Orientation of HZnCl in 200 kV/cm

Treat HZnCl as a rigid linear rotor with B = 4.749 GHz. A static field of 200 kV/cm acts on its dipole of 1.85 D (B3LYP/def2-TZVPPD). The coupling is 0.5034 GHz per D·kV/cm. In units of B, rounded, with constants dropped and nuclear spin ignored,

H = J² − 39.2 cos θ,

where θ is the angle between axis and field. The angular momentum J has projection M = 0 on the field. Bound the lowest energy E in this sector, and its ⟨cos θ⟩. All claims are about this model, not about experiment.

Bounds, including derived ones and the tabulated min U and max U, are rounded outwards (lower ones down, upper ones up). Slacks come from the printed numbers.

Put c = cos θ and write the state's θ dependence as f(c). Then H takes f to −(1 − c²)f″ + 2cf′ + (−39.2c)f. Dropping the derivatives gives E ≥ −39.20, from c = 1. The field-free state f = 1 has ⟨c⟩ = 0 and ⟨c²⟩ = 1/3, so E ≤ 0.00.

For f = exp(∫W dc) the local energy is

U = −39.2c + 2cW − (1 − c²)(W′ + W²),

and Barta's inequalities put E between its least and greatest values on [−1, 1]. The least is concave in W, so finding a good polynomial W is a convex problem.

W = 4.2 gives U = −17.64 − 30.8c + 17.64c², with minimum −31.084 at c = 0.87.

W = 5.193 − 1.029c gives U ≈ −25.93825 − 18.12681c + 22.82141c² − 10.68719c³ + 1.05884c⁴, with minima −30.8724 at c = 0.79 and −30.8720 at c = 1.

W = 5.58276 − 1.83995c + 0.4304c² gives U ≈ −29.327259 − 8.351281c + 17.456303c² − 17.23857c³ + 8.005812c⁴ − 1.583829c⁵ + 0.185244c⁶, with minima −30.85516 at c = 0.65 and −30.85521 at c = 0.94.

In the table, Ritz's upper bound uses a polynomial f of one degree more than W. Degree 25 gives E ≤ −30.85336832, which is 30.9 below the field-free state's energy. Slack is the distance from min U up to that bound, relative to 30.9. The moments are those of the dual optimum, an uncertified distribution on the lowest points of U.

degree of W | min U | slack | max U | Ritz | ⟨c⟩ | ⟨c²⟩ | time
0 | −31.09 | 0.77% | 31 | −21.6 | 0.887 | 0.787 | 30 ms
1 | −30.873 | 0.064% | 27 | −28.1 | 0.887 | 0.798 | 50 ms
2 | −30.8553 | 0.0063% | 24 | −30.21 | 0.887 | 0.799 | 70 ms
3 | −30.85365 | 0.00091% | 21 | −30.74 | 0.887 | 0.799 | 100 ms
5 | −30.8533780 | 3.1×10⁻⁵% | 17 | −30.85253 | 0.887 | 0.799 | 200 ms

The state of degree 25 has ⟨c⟩ = 0.887 and ⟨c²⟩ = 0.799. Altogether −30.8533780 ≤ E ≤ −30.85336832, or about −146.5 GHz for HZnCl. Barta's lower bound is closer than Ritz's upper one in every row. The constant W = 39.2/2 would make U flat, and the bound exact, if the cos²θ coupling were W² ≈ 384 in place of 0.

E is concave in the coupling x = 39.2 of cos θ, with slope −⟨cos θ⟩. Lower bounds on either side (each from its own W), with the Ritz bound at x (rounded up), therefore enclose the slope. W of degree 0 gives E ≥ −22.3 at x = 29.2 and E ≥ −40.02 at 49.2, so (−22.3 + 30.85)/10 ≤ ⟨cos θ⟩ ≤ (−30.85 + 40.02)/10, or 0.855 ≤ ⟨cos θ⟩ ≤ 0.917. W of degree 1 gives E ≥ −28.22 at x = 36.2 and E ≥ −33.539 at 42.2, so (−28.22 + 30.853)/3 ≤ ⟨cos θ⟩ ≤ (−30.853 + 33.539)/3, or 0.877 ≤ ⟨cos θ⟩ ≤ 0.896. W of degree 5 gives E ≥ −30.764691 at x = 39.1 and E ≥ −30.942081 at 39.3, so (−30.764691 + 30.853368)/0.1 ≤ ⟨cos θ⟩ ≤ (−30.853368 + 30.942081)/0.1, or 0.88677 ≤ ⟨cos θ⟩ ≤ 0.88713. The mean dipole of HZnCl along the field is between 1.64052 and 1.64120 D.

Gaps and ratios use the printed bounds unless stated. Intermediate decimals and uncertified values are each rounded from full precision. The final lower bound is the table's at degree 5.